Extinction rate of a population with infection, infection at distance 2 and gap filling

Each site of an infinite chain is empty (0) or holds a particle (1). Strings of adjacent sites change as follows, with * for any site, which stays as it is:
1 → 0 at rate 1
10 → 11 and 01 → 11 at rate 1.5 each
1*0 → 1*1 and 0*1 → 1*1 at rate 1.5 each
101 → 111 at rate 1
Bound the gap α above the empty state: the supremum of the rates at which the mean particle number decays exponentially from every finite start.

Bounds are rounded outwards (lower ones down, upper ones up).

Let [w] count the occurrences of a pattern w, with * for any site, and let a prime denote the expected rate of change. Empty sites can be eliminated, as in [10] = [1] − [11]. Then
[1]′ = 5[1] − 3[11] − 2[1*1] − [111]
[11]′ = 3[1] − 2[11] + 5[1*1] − 8[111] + 3[1**1] − 1.5[1*11] − 1.5[11*1]
[1*1]′ = 3[1] + 3[11] − 5[1*1] − 3[111] + 3[1**1] − 0.5[1*11] − 0.5[11*1] − 2[1111] + 3[1***1] − 3[1*1*1]
[111]′ = 6[11] + 4[1*1] − 13[111] + 4[1*11] + 4[11*1] − 8[1111] + 1.5[1**11] − 1.5[1*111] + 1.5[11**1] − 1.5[111*1]

Lower bounds. These equations need not close. It is enough to find a combination F, at least a multiple of the particle number, with F′ ≤ −γF in every finite configuration; then α ≥ γ.
- F = [1] has F′ = 5[1] − 3[11] − 2[1*1] − [111]. On the configurations 1, 11, 101, 111, 1001, 1011, 1101, 1111, −F′/F is −5.00, −3.50, −4.00, −2.00, −5.00, −3.33, −3.33, −1.25. In general −F′ + 5F = 3[11] + 2[101] + 3[111] ≥ 0, which does not show decay.
- F = 5[1] − 4[11] = [1] + 4[01] has F′ = 13[1] − 7[11] − 30[1*1] + 27[111] − 12[1**1] + 6[1*11] + 6[11*1]. On the configurations 1, 11, 101, 111, 1001, 1011, 1101, 1111, −F′/F is −2.60, −3.17, 0.40, −3.14, −1.40, 0.36, 0.36, −3.13. In general −F′ + 3.17F = 0.01[1] + 32.84[101] + 0.16[111] + 2.84[0010] + 12[1001] + 3.16[1011] + 6[1101] ≥ 0, which does not show decay.
- F = 100[1] − 85[11] − 71[1*1] + 67[111] = 11[1] + 18[01] + 71[001] + 4[011] has F′ = 32[1] + 59[11] − 2[1*1] − 78[111] − 468[1**1] + 431[1*11] + 431[11*1] − 394[1111] − 213[1***1] + 100.5[1**11] + 213[1*1*1] − 100.5[1*111] + 100.5[11**1] − 100.5[111*1]. On the configurations 1, 11, 101, 111, 1001, 1011, 1101, 1111, −F′/F is −0.32, −1.07, −0.48, −1.06, 2.02, −0.81, −0.81, −1.06. In general −F′ + 1.07F = 0.025[1] + 0.975[010] + 0.03[101] + 0.745[111] + 542[1001] + 37[00010] + 37[01000] + 213[10001] + 75.5[10011] + 75.5[11001] + 12[11011] ≥ 0, which does not show decay.

Upper bounds. Ending the process once its particles span more than 3 sites only speeds the decay. The shapes 1, 11, 101, 111 then have the generator G = [[−7,3,3,0], [2,−11,0,6], [2,0,−12,4], [0,2,1,−12]]. The vector f = (20, 9, 7, 3) has −Gf = (92, 41, 32, 11) ≤ 4.60f, so α ≤ 4.60. Widths 2, 4, 6, 9, 12 with f optimized give 5.84, 3.97, 3.24, 2.72, 2.47 (the last in 4 s).

An F with F′ ≥ −γF likewise gives α ≤ γ. Linear programs over the patterns up to each length, verified in integers, give:
length | α ≥ | α ≤ | seconds
1 | fails (≈ −5.0) | 1.00 | 0.2
2 | fails (≈ −3.2) | 0.299 | 0.2
3 | fails (≈ −1.1) | 0.0785 | 0.2
4 | fails (≈ −0.58) | 0.0304 | 0.2
5 | fails (≈ −0.34) | 0.0120 | 0.4
6 | fails (≈ −0.21) | 0.00501 | 0.8
8 | fails (≈ −0.086) | 0.000950 | 12

So α ≤ 0.000950, and none of these lower bounds is positive.